Seven quantum particles joined as a network of 11 bonds: bounds from springs

Seven distinguishable particles of mass 1 move in the three-dimensional continuum at zero total momentum. They are bonded along 13, 14, 16, 23, 24, 34, 35, 36, 45, 47, 56, and H = Σpᵢ²/2mᵢ + Σ_bonds v(r), with ħ = 1. Bound the ground-state energy E for v = −1/r and v = r.

Bounds are rounded outwards (lower ones down, upper ones up), and the constants in their formulas in the safe direction. Percentages come from the printed numbers.

If the kinetic energy is at least Σap², with each p conjugate to its bond, then E is at least the sum of the lowest levels e(a) of ap² + v. The naive split divides each particle's 1/2m equally among its bonds. Any springs kr²/2 on the bonds give a split that wastes nothing: if their ground state has ⟨r²⟩ = (3/2)D on a bond, then a = kD²/2 and p = Σₗ⟨rₗ·r⟩pₗ/⟨r²⟩ (optimized Hall–Post). In the tables D, a and e are rounded down in turn, and sums count each bond of a row. For k = 1 the normal modes' z = ω² solve (z − 3)(z⁵ − 19z⁴ + 133z³ − 417z² + 565z − 259) = 0, and are 0.940, 1.86, 3, 3.97, 5.92, 6.31, so Σω = ΣD ≈ 11.00.
bonds | naive a | D | a
13, 35 | 1/6 + 1/10 = 4/15 | 0.93264 | 0.43490
14, 45 | 1/6 + 1/10 = 4/15 | 0.96569 | 0.46627
16, 56 | 1/6 + 1/6 = 1/3 | 1.02275 | 0.52300
23 | 1/4 + 1/10 = 7/20 | 1.04650 | 0.54758
24 | 1/4 + 1/10 = 7/20 | 1.04524 | 0.54626
34 | 1/10 + 1/10 = 1/5 | 0.84443 | 0.35653
36 | 1/10 + 1/6 = 4/15 | 0.93706 | 0.43904
47 | 1/10 + 1/2 = 3/5 | 1.28700 | 0.82818

For v = −1/r, scaling gives e(a) = −0.25/a. The best springs obey k ∝ 1/D^(3/2), solved by iteration (0.07 s) and rounded.
bond | naive e | e at k = 1 | tuned k | D | a | e
13 (×2) | −0.9375 | −0.5749 | 0.86 | 1.0298 | 0.4560 | −0.5483
14 (×2) | −0.9375 | −0.5362 | 0.79 | 1.0940 | 0.4727 | −0.5289
16 (×2) | −0.7500 | −0.4781 | 0.7 | 1.1805 | 0.4877 | −0.5127
23 | −0.7143 | −0.4566 | 0.61 | 1.2946 | 0.5111 | −0.4892
24 | −0.7143 | −0.4577 | 0.6 | 1.3141 | 0.5180 | −0.4827
34 | −1.2500 | −0.7013 | 1 | 0.9318 | 0.4341 | −0.5760
36 | −0.9375 | −0.5695 | 0.84 | 1.0494 | 0.4625 | −0.5406
47 | −0.4167 | −0.3019 | 0.2 | 2.7227 | 0.7413 | −0.3373
Summing over bonds gives E ≥ −9.2828 (naive), −5.6654 (k = 1) and −5.6056 (tuned k). Parabolas α + 0.134 kr²/2 that touch v lie above it, so envelope theory gives Σα + (3/2)Σω ≤ −7.4812 + 13.6333 × √0.134, and E ≤ −2.4905. A Gaussian with variances sD has ⟨H⟩ ≤ 3.4084/s − 8.0530/√s, so E ≤ −4.7566 at s = 0.717. Write it as exp(−ρ²/4s). Any function of this hyperradius ρ sees at most −0.75743∇² − 32.718/ρ in 18 dimensions, the operator that reproduces those terms, so E ≤ −4.8902.
Thus −5.6056 ≤ E ≤ −4.8902. Relative to the best upper bound, the three splits fall short by 90%, 16% and 15%, and the envelope misses by 49%. Tuning the springs closes 8% of the gap left at k = 1.

For v = r, scaling gives e(a) ≥ 2.3381 a^(1/3). The best springs obey k ∝ 1/√D, solved by iteration (0.06 s) and rounded.
bond | naive e | e at k = 1 | tuned k | D | a | e
13 (×2) | 1.504 | 1.77143 | 0.95 | 0.96195 | 0.43954 | 1.77771
14 (×2) | 1.504 | 1.81304 | 0.93 | 1.00164 | 0.46652 | 1.81337
16 (×2) | 1.621 | 1.88378 | 0.9 | 1.06800 | 0.51328 | 1.87203
23 | 1.647 | 1.91284 | 0.89 | 1.10059 | 0.53902 | 1.90282
24 | 1.647 | 1.91130 | 0.89 | 1.10246 | 0.54086 | 1.90498
34 | 1.367 | 1.65791 | 1 | 0.86775 | 0.37649 | 1.68829
36 | 1.504 | 1.77704 | 0.95 | 0.96912 | 0.44611 | 1.78653
47 | 1.972 | 2.19569 | 0.77 | 1.45522 | 0.81530 | 2.18424
Summing over bonds gives E ≥ 17.395 (naive), 20.39128 (k = 1) and 20.39308 (tuned k). Parabolas α + 0.839 kr²/2 that touch v lie above it, so envelope theory gives Σα + (3/2)Σω ≤ 7.197 + 15.725 × √0.839, and E ≤ 21.601. A Gaussian with variances sD has ⟨H⟩ ≤ 3.9311/s + 17.955 √s, so E ≤ 20.452 at s = 0.577. Functions of its hyperradius see at most −0.87358∇² + 4.2912 ρ in 18 dimensions, so E ≤ 20.439.
Thus 20.39308 ≤ E ≤ 20.439. Relative to the best upper bound, the three splits fall short by 15%, 0.23% and 0.22%, and the envelope misses by 5.7%. Tuning the springs closes 4% of the gap left at k = 1.